Sobolev-type inequalities for a quartic potential on the line

(a) A particle on the line has H = −d²/dx² + V with V = x⁴/2 + |x|³/2 + x²/4 (ħ²/2m = 1). E₀ is its lowest energy. Bound E₀ from below by integrals over the classically allowed region.
(b) As in (a), with V = x⁴/2 + |x|³/2 + x²/2.
(c) As in (a), with V = x⁴/2 + |x|³/2 + 2x².

Bounds are rounded outwards (lower ones down, upper ones up), and integrals are rounded up. Gaps and percentages come from the rounded numbers as printed.

(a) The ground state has no node, so work among even states. By symmetry all formulas are written for x > 0.

On the line, a well −v binds with energy at most κ², where κ^(2p − 1) = Cₚ∫vᵖ, C₁ = 1/2, C₂ = 3/16 and C₃ = 5/36 (Keller's sharp form of Sobolev's inequality). V increases, so with μ = V(R) it is at least μ − v, where v = μ − V on |x| < R and 0 elsewhere.

With x = Rs, μ − V = a(1 − s⁴) + b(1 − s³) + k(1 − s²), where a = R⁴/2, b = R³/2 and k = R²/4. With Iₚ = ∫vᵖ over (0, R), E₀ ≥ μ − (2CₚIₚ)^(2/(2p − 1)).

I₁ = R(4a/5 + 3b/4 + 2k/3) = 2R⁵/5 + 3R⁴/8 + R³/6. At R = 0.9, with each term rounded up, that is at most 0.2362 + 0.2461 + 0.1215 = 0.6038, so E₀ ≥ (1/2)·0.9⁴ + (1/2)·0.9³ + (1/4)·0.9² − (0.6038)² > 0.530.

I₂ = R(32a²/45 + 27ab/20 + 128ak/105 + 9b²/14 + 7bk/6 + 8k²/15) = 8R⁹/45 + 27R⁸/80 + 263R⁷/840 + 7R⁶/48 + R⁵/30. At R = 1.3, with each term rounded up, that is at most 1.886 + 2.754 + 1.965 + 0.704 + 0.124 = 7.433, so E₀ ≥ (1/2)·1.3⁴ + (1/2)·1.3³ + (1/4)·1.3² − ((3/8)·7.433)^(2/3) > 0.968.

I₃ = R(128a³/195 + 113a²b/60 + 1984a²k/1155 + 2781ab²/1540 + 463abk/140 + 32ak²/21 + 81b³/140 + 67b²k/42 + 59bk²/40 + 16k³/35) = 16R¹³/195 + 113R¹²/480 + 12311R¹¹/36960 + 125R¹⁰/448 + 33R⁹/224 + 59R⁸/1280 + R⁷/140. At R = 1.5, with each term rounded up, that is at most 15.97 + 30.55 + 28.82 + 16.09 + 5.67 + 1.19 + 0.13 = 98.42, so E₀ ≥ (1/2)·1.5⁴ + (1/2)·1.5³ + (1/4)·1.5² − ((5/18)·98.42)^(2/5) > 1.025.

Upper bound. The mean energy of any trial state is at least E₀. The state ψ = e^(−a²x²/2) has ⟨xⁿ⁺²⟩/⟨xⁿ⟩ = (n + 1)/(2a²) and ⟨x⟩ = 1/(√π·a), and kinetic energy a²/2. So ⟨H⟩ = a²/2 + 3/(8a⁴) + 1/(2√π·a³) + 1/(8a²), which has a minimum near a = 1.19, and a = 6/5 gives E₀ ≤ 18/25 + 625/3456 + 125/(432√π) + 25/288 < 1.151.

So 1.025 ≤ E₀ ≤ 1.151, a gap of 11% of the zero-point energy. Numerically (uncertified) E₀ ≈ 1.1395. On the same scale the lower bounds 0.530, 0.968 and 1.025 miss it by 53%, 15% and 10%, and the upper by 1.0%.

(b) With x = Rs, μ − V = a(1 − s⁴) + b(1 − s³) + k(1 − s²), where a = R⁴/2, b = R³/2 and k = R²/2.

I₁ = R(4a/5 + 3b/4 + 2k/3) = 2R⁵/5 + 3R⁴/8 + R³/3. At R = 0.8, with each term rounded up, that is at most 0.1311 + 0.1536 + 0.1707 = 0.4554, so E₀ ≥ (1/2)·0.8⁴ + (1/2)·0.8³ + (1/2)·0.8² − (0.4554)² > 0.573.

I₂ = R(32a²/45 + 27ab/20 + 128ak/105 + 9b²/14 + 7bk/6 + 8k²/15) = 8R⁹/45 + 27R⁸/80 + 391R⁷/840 + 7R⁶/24 + 2R⁵/15. At R = 1.2, with each term rounded up, that is at most 0.918 + 1.452 + 1.668 + 0.871 + 0.332 = 5.241, so E₀ ≥ (1/2)·1.2⁴ + (1/2)·1.2³ + (1/2)·1.2² − ((3/8)·5.241)^(2/3) > 1.051.

I₃ = R(128a³/195 + 113a²b/60 + 1984a²k/1155 + 2781ab²/1540 + 463abk/140 + 32ak²/21 + 81b³/140 + 67b²k/42 + 59bk²/40 + 16k³/35) = 16R¹³/195 + 113R¹²/480 + 16279R¹¹/36960 + 17R¹⁰/35 + 131R⁹/336 + 59R⁸/320 + 2R⁷/35. At R = 1.4, with each term rounded up, that is at most 6.52 + 13.35 + 17.84 + 14.05 + 8.06 + 2.73 + 0.61 = 63.16, so E₀ ≥ (1/2)·1.4⁴ + (1/2)·1.4³ + (1/2)·1.4² − ((5/18)·63.16)^(2/5) > 1.127.

Upper bound. The state ψ = e^(−a²x²/2) has ⟨xⁿ⁺²⟩/⟨xⁿ⟩ = (n + 1)/(2a²) and ⟨x⟩ = 1/(√π·a), and kinetic energy a²/2. So ⟨H⟩ = a²/2 + 3/(8a⁴) + 1/(2√π·a³) + 1/(4a²), which has a minimum near a = 1.22, and a = 5/4 gives E₀ ≤ 25/32 + 96/625 + 32/(125√π) + 4/25 < 1.240.

So 1.127 ≤ E₀ ≤ 1.240, a gap of 9.2% of the zero-point energy. Numerically (uncertified) E₀ ≈ 1.2275. On the same scale the lower bounds 0.573, 1.051 and 1.127 miss it by 53%, 14% and 8.2%, and the upper by 1.0%.

(c) With x = Rs, μ − V = a(1 − s⁴) + b(1 − s³) + k(1 − s²), where a = R⁴/2, b = R³/2 and k = 2R².

I₁ = R(4a/5 + 3b/4 + 2k/3) = 2R⁵/5 + 3R⁴/8 + 4R³/3. At R = 0.7, with each term rounded up, that is at most 0.0673 + 0.0901 + 0.4574 = 0.6148, so E₀ ≥ (1/2)·0.7⁴ + (1/2)·0.7³ + 2·0.7² − (0.6148)² > 0.893.

I₂ = R(32a²/45 + 27ab/20 + 128ak/105 + 9b²/14 + 7bk/6 + 8k²/15) = 8R⁹/45 + 27R⁸/80 + 1159R⁷/840 + 7R⁶/6 + 32R⁵/15. At R = 1.1, with each term rounded up, that is at most 0.42 + 0.724 + 2.689 + 2.067 + 3.436 = 9.336, so E₀ ≥ (1/2)·1.1⁴ + (1/2)·1.1³ + 2·1.1² − ((3/8)·9.336)^(2/3) > 1.511.

I₃ = R(128a³/195 + 113a²b/60 + 1984a²k/1155 + 2781ab²/1540 + 463abk/140 + 32ak²/21 + 81b³/140 + 67b²k/42 + 59bk²/40 + 16k³/35) = 16R¹³/195 + 113R¹²/480 + 40087R¹¹/36960 + 1933R¹⁰/1120 + 323R⁹/84 + 59R⁸/20 + 128R⁷/35. At R = 1.3, with each term rounded up, that is at most 2.5 + 5.5 + 19.5 + 23.8 + 40.8 + 24.1 + 23 = 139.2, so E₀ ≥ (1/2)·1.3⁴ + (1/2)·1.3³ + 2·1.3² − ((5/18)·139.2)^(2/5) > 1.592.

Upper bound. The state ψ = e^(−a²x²/2) has ⟨xⁿ⁺²⟩/⟨xⁿ⟩ = (n + 1)/(2a²) and ⟨x⟩ = 1/(√π·a), and kinetic energy a²/2. So ⟨H⟩ = a²/2 + 3/(8a⁴) + 1/(2√π·a³) + 1/a², which has a minimum near a = 1.36, and a = 11/8 gives E₀ ≤ 121/128 + 1536/14641 + 256/(1331√π) + 64/121 < 1.688.

So 1.592 ≤ E₀ ≤ 1.688, a gap of 5.7% of the zero-point energy. Numerically (uncertified) E₀ ≈ 1.6837. On the same scale the lower bounds 0.893, 1.511 and 1.592 miss it by 47%, 10% and 5.4%, and the upper by 0.26%.